Ising model on the triangular bilayer, with J₁, J₁′, J₃, J₄, J₄′ and h

The infinite triangular bilayer consists of the integer points (x, y, z) with z = 0 or 1, with metric R² = x² + xy + y² + z². Each site has a spin σ = ±1, and H = Σ J σᵢσⱼ − Σ h σᵢ, counting each pair once, with couplings labelled by symmetry class.

class | R² | example | pairs per site
1 | 1 | (0,0,0) to (1,0,0), Δz = 0 | 3
1′ | 1 | (0,0,0) to (0,0,1), Δz = ±1 | 1/2
3 | 3 | (0,0,0) to (1,1,0) | 3
4 | 4 | (0,0,0) to (2,0,0), Δz = 0 | 3
4′ | 4 | (0,0,0) to (1,1,1), Δz = ±1 | 3

Bound the ground-state energy per site, E₀, for (J₁, J₁′, J₃, J₄, J₄′, h) = (4, 4, 1, 2, 1, 40), (5, 4, 3, 3, 2, 64) and (3, −3, 1, 1, 1, 4).

With spatial averages M = ⟨σ⟩ and C = ⟨σᵢσⱼ⟩, the energy per site is E = 3J₁C₁ + (1/2)J₁′C₁′ + 3J₃C₃ + 3J₄C₄ + 3J₄′C₄′ − hM. An inequality that holds in every state of a small cluster can be averaged over all the cluster's symmetry images. That makes it a linear constraint on these moments in any configuration, periodic or not. Below, a, b, c, … are the values on a cluster's sites, in order, and brackets give the classes of their pairs. Each step adds a constraint that the last optimum violates, and minimizes E again. The steps were picked from a wider search, with the final certificate known.

For (4, 4, 1, 2, 1, 40), E = −40M + 12C₁ + 2C₁′ + 3C₃ + 6C₄ + 3C₄′. Term by term, E ≥ −66 at the moments (M, C₁, C₁′, C₃, C₄, C₄′) = (1, −1, −1, −1, −1, −1).
On the pair a (0,0,0), b (1,0,0) [in class 1], L₁ = ⟨(1−a)(1−b)⟩ = 1 − 2M + C₁ ≥ 0. It was −2 at the last optimum; now linear programming gives E ≥ −42 at (1, 1, −1, −1, −1, −1).
On (0,0,0), (2,0,0) [in class 4], L₂ = ⟨(1−a)(1−b)⟩ = 1 − 2M + C₄ ≥ 0. It was −2; now E ≥ −30 at (1, 1, −1, −1, 1, −1).
On (0,0,0), (1,1,1) [in class 4′], L₃ = ⟨(1−a)(1−b)⟩ = 1 − 2M + C₄′ ≥ 0. It was −2; now E ≥ −26 at (0, −1, −1, −1, −1, −1).
On the equilateral triangle a (2,0,0), b (0,1,0), c (1,2,0) [all pairs in class 3], ⟨(a+b+c)²⟩ = 3 + 6C₃ ≥ 1, as the sum is odd, so L₄ = 1 + 3C₃ ≥ 0. It was −2; now E ≥ −24 at (0, −1, −1, −1/3, −1, −1).
On (0,1,0), (1,2,0), (2,0,1) [ab in class 3; ac, bc in 4′], (a+b+c)² ≥ 1 gives L₅ = 1 + C₃ + 2C₄′ ≥ 0. It was −4/3; now E ≥ −70/3 at (1/3, −1/3, −1, −1/3, −1/3, −1/3).
On (0,0,0), (0,0,1) [in class 1′], L₆ = ⟨(1−a)(1−b)⟩ = 1 − 2M + C₁′ ≥ 0. It was −2/3; now E ≥ −22 at (1/3, −1/3, −1/3, −1/3, −1/3, −1/3).
On a (0,0,0), b (1,0,0), c (2,0,0), d (0,2,0) [ab, bc in 1; bd in 3; ac, ad, cd in 4], ⟨(a+b+c+d−1)²⟩ = 5 − 8M + 4C₁ + 2C₃ + 6C₄ ≥ 1, so L₇ = 2 − 4M + 2C₁ + C₃ + 3C₄ ≥ 0. It was −4/3; now E ≥ −62/3 at (5/9, 1/9, 1/9, −1/3, 1/9, 1/9).
On (0,0,0), (1,1,0) [in class 3], L₈ = ⟨(1−a)(1−b)⟩ = 1 − 2M + C₃ ≥ 0. It was −4/9; now E ≥ −20 at (1/2, 0, 0, 0, 0, 0).
On a (0,0,0), b (1,0,0), c (2,0,0), d (0,1,0), e (1,1,0), f (0,2,0) [ab, ad, bc, bd, be, ce, de, df, ef in 1; ae, bf, cd in 3; ac, af, cf in 4], ⟨(a+b+c+d+e+f−3)²⟩ = 15 − 36M + 18C₁ + 6C₃ + 6C₄ ≥ 1, so L₉ = 7 − 18M + 9C₁ + 3C₃ + 3C₄ ≥ 0. It was −2; now E ≥ −18 at (2/3, 1/3, 1/3, 1/3, 1/3, 1/3).
The certificate is E + 18 = 3L₁ + 3L₂ + 3L₃ + 2L₆ + L₉, in which no term is negative. From above, a search of periodic cells suggests σ = −1 only where x − y + z ≡ 0 mod 3 (6-site cell). Per cell 12 of 18, 2 of 3, 0 of 18, 12 of 18 and 12 of 18 pairs are antiparallel, and the moments are (1/3, −1/3, −1/3, 1, −1/3, −1/3), so E₀ = −18.
Relative to the ordering energy (a uniformly random configuration’s energy minus this one’s), 18, the gap went 267%, 133%, 67%, 44%, 33%, 30%, 22%, 15%, 11%, 0, and dropping one constraint reopens it to 7.4% (L₁), 22% (L₂), 17% (L₃), 15% (L₆) or 11% (L₉). The simpler choice of σ = +1 everywhere has moments (1, 1, 1, 1, 1, 1), so the certificate's nonzero term is L₉ = 4, and it lies 4 above the lower bound.

For (5, 4, 3, 3, 2, 64), E = −64M + 15C₁ + 2C₁′ + 9C₃ + 9C₄ + 6C₄′. With L₁ to L₉, E ≥ −29 at (2/3, 1/3, 1/3, 1/3, 1/3, 1/3).
On the centred hexagon a (1,0,0), b (2,0,0), c (0,1,0), d (1,1,0), e (2,1,0), f (0,2,0), g (1,2,0) [ab, ac, ad, bd, be, cd, cf, de, df, dg, eg, fg in 1; ae, af, bc, bg, cg, ef in 3; ag, bf, ce in 4], ⟨(a+b+c+d+e+f+g−4)²⟩ = 23 − 56M + 24C₁ + 12C₃ + 6C₄ ≥ 1, so L₁₀ = 11 − 28M + 12C₁ + 6C₃ + 3C₄ ≥ 0. It was −2/3; now E ≥ −481/17 at (7/17, 3/17, −3/17, −3/17, −3/17, −3/17).
On a (2,−1,0), b (0,0,0), c (1,0,0), d (2,0,0), e (3,0,0), f (0,1,0), g (1,1,0), k (2,1,0), l (−1,2,0), m (0,2,0), o (1,2,0), p (2,2,0), r (0,3,0), s (1,1,1), add these lines, whose means follow the arrows:
  −5s − 6(a + b + e + l + p + r) − 12(c + d + f + k + m + o) − 13g → −126M
  2(cd + cf + cg + dg + dk + fg + fm + gk + gm + go + ko + mo) + ac + ad + bc + bf + de + ek + fl + kp + lm + mr + op + or → 36C₁
  gs → C₁′
  2(ck + cm + df + do + fo + km) + ab + ae + ag + bg + bl + eg + ep + gl + gp + gr + lr + pr → 24C₃
  2(co + dm + fk) + af + ak + bd + bm + ce + cl + dp + eo + fr + kr + lo + mp → 18C₄
  as + bs + es + ls + ps + rs → 6C₄′
Over 2¹⁴ states the least sum is −53, so L₁₁ = 53 − 126M + 36C₁ + C₁′ + 24C₃ + 18C₄ + 6C₄′ ≥ 0. It was −20/17; now E ≥ −28 at (2/3, 1/3, 1/3, 4/9, 1/3, 1/3).
The certificate is E + 28 = 3L₂ + (9/2)L₃ + (7/4)L₆ + (1/2)L₁₀ + (1/4)L₁₁. Take σ = −1 only where x − y + z ≡ 0 mod 5 (10-site cell). Per cell 12 of 30, 2 of 5, 8 of 30, 12 of 30 and 12 of 30 pairs are antiparallel, and the moments are (3/5, 1/5, 1/5, 7/15, 1/5, 1/5), so −28 ≤ E₀ ≤ −139/5. The gap, (1/4)·(4/5) = 1/5, comes from L₁₁ = 4/5. The search did not close it.
Relative to the ordering energy, 139/5, the gap went 4.3%, 1.8%, 0.72%, and dropping one constraint widens it to 8.2% (L₂), 26% (L₃), 9.1% (L₆), 1.0% (L₁₀) or 1.8% (L₁₁). The simpler choice of σ = +1 everywhere has moments (1, 1, 1, 1, 1, 1), so the certificate's nonzero terms are L₁₀ = 4 and L₁₁ = 12, and it lies (1/2)·4 + (1/4)·12 = 5 above the lower bound.

For (3, −3, 1, 1, 1, 4), E = −4M + 9C₁ − (3/2)C₁′ + 3C₃ + 3C₄ + 3C₄′. With L₁ to L₁₁, E ≥ −73/6 at (−4/21, −1, 1, −1/3, −1/7, −1/3).
On (0,0,0), (1,0,0), (0,1,0) [all pairs in class 1], (a+b+c)² ≥ 1 gives L₁₂ = 1 + 3C₁ ≥ 0. It was −2; now E ≥ −15/2 at (1/7, −1/3, 1, −1/3, −1/7, −1/3).
On the sites of L₁₀, ⟨(a+b+c+2d+e+f+g−1)²⟩ = 11 − 16M + 36C₁ + 12C₃ + 6C₄ ≥ 1, so L₁₃ = 5 − 8M + 18C₁ + 6C₃ + 3C₄ ≥ 0. It was −32/7; now E ≥ −29/4 at (−3/8, −1/3, 1, 1/6, −1, −7/12).
On (0,0,0), (2,0,0), (0,2,0) [all pairs in class 4], (a+b+c)² ≥ 1 gives L₁₄ = 1 + 3C₄ ≥ 0. It was −2; now E ≥ −27/4 at (1/8, −1/3, 1, 1/2, −1/3, −3/4).
On a (1,0,0), b (2,0,0), c (0,1,0), d (1,1,0), e (2,1,0), f (0,2,0), g (1,2,0), k (1,0,1), l (2,0,1), m (0,1,1), o (2,1,1), p (0,2,1), r (1,2,1), add:
  −2(k + l + m + o + p + r) − 4(a + b + c + e + f + g) → −36M
  3(ab + ac + be + cf + eg + fg) + 2(ad + bd + cd + de + df + dg) + kl + km + lo + mp + or + pr → 36C₁
  −2(ak + bl + cm + eo + fp + gr) → −12C₁′
  2(ae + af + bc + bg + cg + ef) → 12C₃
  4(ag + bf + ce) + 2(kr + lp + mo) → 18C₄
  2(ao + ap + bm + br + cl + cr + ek + ep + fk + fo + gl + gm) → 24C₄′
  al + am + bk + bo + ck + cp + el + er + fm + fr + go + gp − 2(dk + dl + dm + do + dp + dr) → 0, in a further class 2, with R² = 2
Over 2¹³ states the least sum is −30, so L₁₅ = 5 − 6M + 6C₁ − 2C₁′ + 2C₃ + 3C₄ + 4C₄′ ≥ 0. It was −11/4; now E ≥ −35/6 at (−1/3, −1/3, 1, −1/9, −1/3, −4/9).
On a (1,0,0), b (2,0,0), c (0,1,0), d (1,1,0), e (2,1,0), f (0,2,0), g (1,2,0), k (1,0,1), l (2,0,1), m (0,1,1), o (1,1,1), p (2,1,1), r (0,2,1), s (1,2,1), add:
  4(ad + bd + cd + de + df + dg + ko + lo + mo + op + or + os) + 2(ab + ac + be + cf + eg + fg + kl + km + lp + mr + ps + rs) → 72C₁
  −6do → −6C₁′
  2(ae + af + bc + bg + cg + ef + kp + kr + lm + ls + ms + pr) → 24C₃
  3(ag + bf + ce + ks + lr + mp) → 18C₄
  ap + ar + bm + bs + cl + cs + ek + er + fk + fp + gl + gm → 12C₄′
  al + am + bk + bp + ck + cr + el + es + fm + fs + gp + gr − (ao + bo + co + dk + dl + dm + dp + dr + ds + eo + fo + go) → 0, in class 2
Over 2¹⁴ states the least sum is −24, so L₁₆ = 4 + 12C₁ − C₁′ + 4C₃ + 3C₄ + 2C₄′ ≥ 0. It was −10/3; now E ≥ −65/14 at (1/7, −1/3, 1, 1/21, 13/21, −11/21).
The certificate is E + 65/14 = (1/14)L₁₃ + (4/7)L₁₅ + (5/14)L₁₆. Take σ = −1 only where 2x − y ≡ 0, 1, 5 mod 7 (14-site cell). Per cell 24 of 42, 0 of 7, 24 of 42, 24 of 42 and 24 of 42 pairs are antiparallel, and the moments are (1/7, −1/7, 1, −1/7, −1/7, −1/7), so E₀ = −65/14.
Relative to the ordering energy, 65/14, the gap went 162%, 62%, 56%, 45%, 26%, 0, and dropping one constraint reopens it to 3.3% (L₁₃), 24% (L₁₅) or 26% (L₁₆). The simpler choice of σ = −1 only where y ≡ 0 mod 2 (4-site cell) has moments (0, −1/3, 1, −1/3, 1, −1/3), so the certificate's nonzero term is L₁₅ = 2, and it lies (4/7)·2 = 8/7 above the lower bound.

The searches whose results were kept took 2 s.